A decomino in the magnetic field B = 2

· ■ · ·
■ ■ · ·
■ ■ ■ ■
■ ■ ■ ·

These unit squares have the origin at the picture's lower left corner. Bound the lowest eigenvalue λ₁ of the continuum (−i∇ − A)², with curl A = B and hard walls.

Bounds, including that on |A|, are rounded outwards (lower ones down, upper ones up). Percentages come from the printed bounds.

The flux is 2×10/2π = 3.18 quanta. Take A = B(−0.5y + 0.8, 0.5x − 0.8).

hull corner | A/B | squared
(0, 0) | (0.8, −0.8) | 1.28
(3, 0) | (0.8, 0.7) | 1.13
(4, 1) | (0.3, 1.2) | 1.53
(4, 2) | (−0.2, 1.2) | 1.48
(2, 4) | (−1.2, 0.2) | 1.48
(1, 4) | (−1.2, −0.3) | 1.53
(0, 3) | (−0.7, −0.8) | 1.13

So |A| ≤ 1.24B, and by the triangle inequality no √λₙ moves faster than 1.24 per unit of B. If the bound so carried for level n exceeds Ritz value n − 1, Lehmann–Goerisch restores tight lower bounds below n. Each step thus spends at least one level. At B = 0, where Lehmann–Goerisch starts the chain from Liu's bound on a higher level, 2.6687 ≤ λ₁ ≤ 2.6690. Each row carries one bound to the next field, checks it against the Ritz value below it, and encloses λ₁ there.

at the old B | new B | carried bound | Ritz | λ₁
λ₂₈ ≥ 44.90 | 0.02 | (√44.90 − 0.0248)² ≥ 44.56 | λ₂₇ ≤ 43.35 | 2.668 to 2.669
λ₂₅ ≥ 41.52 | 0.04 | (√41.52 − 0.0248)² ≥ 41.20 | λ₂₄ ≤ 40.62 | 2.668 to 2.670
λ₂₄ ≥ 39.96 | 0.12 | (√39.96 − 0.0992)² ≥ 38.71 | λ₂₃ ≤ 37.76 | 2.670 to 2.671
λ₂₂ ≥ 36.90 | 0.18 | (√36.90 − 0.0744)² ≥ 36.00 | λ₂₁ ≤ 35.52 | 2.672 to 2.673
λ₂₁ ≥ 35.19 | 0.26 | (√35.19 − 0.0992)² ≥ 34.02 | λ₂₀ ≤ 33.63 | 2.676 to 2.677
λ₁₉ ≥ 32.52 | 0.42 | (√32.52 − 0.1984)² ≥ 30.29 | λ₁₈ ≤ 29.87 | 2.689 to 2.690
λ₁₈ ≥ 29.63 | 0.46 | (√29.63 − 0.0496)² ≥ 29.09 | λ₁₇ ≤ 28.78 | 2.693 to 2.694
λ₁₇ ≥ 28.53 | 0.56 | (√28.53 − 0.124)² ≥ 27.22 | λ₁₆ ≤ 26.95 | 2.705 to 2.706
λ₁₆ ≥ 26.70 | 0.58 | (√26.70 − 0.0248)² ≥ 26.44 | λ₁₅ ≤ 26.07 | 2.708 to 2.709
λ₁₅ ≥ 25.94 | 0.7 | (√25.94 − 0.1488)² ≥ 24.44 | λ₁₄ ≤ 24.20 | 2.726 to 2.727
λ₁₄ ≥ 24.10 | 0.72 | (√24.10 − 0.0248)² ≥ 23.85 | λ₁₃ ≤ 23.48 | 2.729 to 2.730
λ₁₃ ≥ 23.33 | 0.92 | (√23.33 − 0.248)² ≥ 20.99 | λ₁₂ ≤ 20.81 | 2.767 to 2.769
λ₁₂ ≥ 20.76 | 0.98 | (√20.76 − 0.0744)² ≥ 20.08 | λ₁₁ ≤ 19.85 | 2.781 to 2.782
λ₁₁ ≥ 19.75 | 1.1 | (√19.75 − 0.1488)² ≥ 18.44 | λ₁₀ ≤ 18.24 | 2.810 to 2.811
λ₁₀ ≥ 18.20 | 1.34 | (√18.20 − 0.2976)² ≥ 15.74 | λ₉ ≤ 15.62 | 2.877 to 2.879
λ₈ ≥ 15.23 | 1.48 | (√15.23 − 0.1736)² ≥ 13.90 | λ₇ ≤ 13.82 | 2.923 to 2.924
λ₇ ≥ 13.75 | 1.66 | (√13.75 − 0.2232)² ≥ 12.14 | λ₆ ≤ 12.02 | 2.987 to 2.989
λ₆ ≥ 11.94 | 1.84 | (√11.94 − 0.2232)² ≥ 10.44 | λ₅ ≤ 10.35 | 3.059 to 3.060
λ₅ ≥ 10.25 | 1.88 | (√10.25 − 0.0496)² ≥ 9.934 | λ₄ ≤ 9.826 | 3.075 to 3.077
λ₄ ≥ 9.757 | 2 | (√9.757 − 0.1488)² ≥ 8.849 | λ₃ ≤ 7.069 | 3.12810 to 3.12841

After 20 steps with 1331 quintic functions (11 s), 3.12810 ≤ λ₁ ≤ 3.12841, a width of 0.067% of the magnetic shift, which is about 3.12841 − 2.6687 = 0.45971. Also 5.008 ≤ λ₂ ≤ 5.010 and 7.066 ≤ λ₃ ≤ 7.069. The Landau bound λ₁ ≥ B reaches 64% of λ₁, and the diamagnetic bound, which is the field-free 2.6687, reaches 85%. Uncertified, the field-free state has the position covariance C ≈ [0.281, −0.061; −0.061, 0.281], so its shift B² det C/tr C ≈ 0.536 in the best linear gauge is 1.17 times the true one.